The order of the low levels of LiHeH⁴⁺ (line with spacings R and 3R/2, R = 1.25 bohr)

Two electrons move in the continuum around fixed nuclei: He, Li and H lie on a line in that order, with spacings R and 3R/2, where R = 1.25. In atomic units Ĥ = h₁ + h₂ + 1/r₁₂, with h = −∇²/2 − 2/r_He − 3/r_Li − 1/r_H. Energies omit the nuclear repulsion, 6/1.25 + 3/1.875 + 2/3.125 = 7.04. The point group is C∞v, of whose rotations about the z axis only multiples of 45° are used to sort the states. Levels are numbered 1¹Σ⁺, 2¹Σ⁺, … in each sector. How much of their order can be proved?

Bounds are rounded outwards (lower ones down, upper ones up). Gaps come from the printed numbers.

The states of h below −0.88 are counted by the eigenvalues above 1 of its Birman–Schwinger kernel. Expanding that in 1950 Sturmians, with a bound on the rest, shows that eigenvalue number 31 is at most 0.965, so there are only 30: 10×σ + 6×π + 3×δ + φ. Gaussian orbitals |i⟩ approximate those, and 4×σ + 2×π more allow for correlation. Bounds on their residuals prove h ≥ Σ eᵢ|i⟩⟨i| − 0.88(1 − P), where P projects on all 38. These are the main ones used below, with their radius about the centre of charge, their mean inverse distance from each kind of centre (which shows where they sit) and their e:

orbital | √⟨r²⟩ | ⟨1/r_He⟩ | ⟨1/r_Li⟩ | ⟨1/r_H⟩ | e
1σ | 0.601 | 0.90 | 2.92 | 0.51 | −6.690
2σ | 1.27 | 2.10 | 1.05 | 0.36 | −4.391
1π | 1.41 | 0.72 | 0.91 | 0.43 | −2.839
3σ | 1.79 | 0.45 | 0.84 | 1.04 | −2.821
4σ | 2.0 | 0.67 | 0.67 | 0.56 | −2.152
5σ | 2.4 | 0.73 | 0.62 | 0.37 | −1.867
2π | 2.1 | 0.59 | 0.57 | 0.46 | −1.856
1δ | 2.3 | 0.47 | 0.51 | 0.36 | −1.615
6σ | 2.8 | 0.48 | 0.58 | 0.64 | −1.553

Without repulsion a configuration has its bare energy, the sum of its e. A state with an electron outside P is only known to lie above −6.690 − 0.88 = −7.570, a ceiling on every bound from these orbitals. Bazley's projection restores part of the repulsion: by Cauchy–Schwarz, 1/r₁₂ is at least the operator that is (Q r₁₂ Q)⁻¹ on a set Q of configurations and 0 elsewhere, so that replacement lowers every level. Here Q holds all 1444 products, and the true Ĥ in the same space gives upper bounds (29 s). Each gap is relative to the level's distance below the one-electron ion at −6.688.

level | leading configuration (uncertified) | its bare energy | lower | upper | gap
1¹Σ⁺ | (1σ)² 95% | −6.690 − 6.690 = −13.380 | −11.855 | −11.728 | 2.5%
1³Σ⁺ | 1σ 2σ over 99% | −6.690 − 4.391 = −11.081 | −10.310 | −10.295 | 0.42%
2¹Σ⁺ | 1σ 2σ 94% | −6.690 − 4.391 = −11.081 | −10.079 | −10.005 | 2.2%
2³Σ⁺ | 1σ 3σ 97% | −6.690 − 2.821 = −9.511 | −8.899 | −8.885 | 0.64%
3¹Σ⁺ | 1σ 3σ 92% | −6.690 − 2.821 = −9.511 | −8.830 | −8.793 | 1.8%
1³Π | 1σ 1π 97% | −6.690 − 2.839 = −9.529 | −8.790 | −8.771 | 0.91%
1¹Π | 1σ 1π 93% | −6.690 − 2.839 = −9.529 | −8.712 | −8.670 | 2.1%
3³Σ⁺ | 1σ 4σ 92% | −6.690 − 2.152 = −8.842 | −8.293 | −8.277 | 1.0%
4¹Σ⁺ | 1σ 4σ 86% | −6.690 − 2.152 = −8.842 | −8.279 | −8.256 | 1.5%
4³Σ⁺ | 1σ 5σ 86% | −6.690 − 1.867 = −8.557 | −8.065 | −8.045 | 1.5%
2³Π | 1σ 2π 95% | −6.690 − 1.856 = −8.546 | −8.034 | −8.015 | 1.4%
2¹Π | 1σ 2π 94% | −6.690 − 1.856 = −8.546 | −8.031 | −8.009 | 1.7%
5¹Σ⁺ | 1σ 5σ 77% | −6.690 − 1.867 = −8.557 | −8.025 | −7.982 | 3.3%
1³Δ | 1σ 1δ 94% | −6.690 − 1.615 = −8.305 | −7.852 | −7.825 | 2.4%
1¹Δ | 1σ 1δ 93% | −6.690 − 1.615 = −8.305 | −7.851 | −7.821 | 2.6%
5³Σ⁺ | 1σ 6σ 81% | −6.690 − 1.553 = −8.243 | −7.798 | −7.780 | 1.6%

The same calculation puts every other level at −7.775 or above, so exactly 5·1 + 3·2 + 5·3 + 3·6 = 44 states lie lower, counting each level's spin and spatial degeneracy. The proved order is 1¹Σ⁺ < 1³Σ⁺ < 2¹Σ⁺ < 2³Σ⁺ < 3¹Σ⁺ < 1³Π < 1¹Π < {3³Σ⁺, 4¹Σ⁺} < 4³Σ⁺ < {2³Π, 2¹Π, 5¹Σ⁺} < {1³Δ, 1¹Δ} < 5³Σ⁺, with overlapping enclosures in braces.

Separate Temple–Lehmann bounds with correlated Gaussians narrow 1¹Σ⁺ to [−11.7382982, −11.7382741], 1³Σ⁺ to [−10.2962023, −10.2961536] and 1³Π to [−8.774426, −8.773840].

Where one configuration makes up at least half of both a triplet and a singlet of the same symmetry, the best of these enclosures test Hund's rule. The means are those of the pure configuration in each spin:

configuration | levels | ⟨r₁₂⟩ | ⟨1/r₁₂⟩ | singlet − triplet | lower level
1σ 2σ | 1³Σ⁺, 2¹Σ⁺ | 1.41, 1.22 | 0.800, 1.10 | [0.2171536, 0.2912023] | triplet
1σ 3σ | 2³Σ⁺, 3¹Σ⁺ | 1.78, 1.73 | 0.656, 0.786 | [0.055, 0.106] | triplet
1σ 1π | 1³Π, 1¹Π | 1.48, 1.36 | 0.798, 0.956 | [0.061840, 0.104426] | triplet
1σ 4σ | 3³Σ⁺, 4¹Σ⁺ | 1.93, 1.92 | 0.602, 0.652 | [−0.002, 0.037] | undecided
1σ 5σ | 4³Σ⁺, 5¹Σ⁺ | 2.34, 2.31 | 0.542, 0.633 | [0.020, 0.083] | triplet
1σ 2π | 2³Π, 2¹Π | 2.07, 2.07 | 0.562, 0.579 | [−0.016, 0.025] | undecided
1σ 1δ | 1³Δ, 1¹Δ | 2.28, 2.28 | 0.508, 0.516 | [−0.026, 0.031] | undecided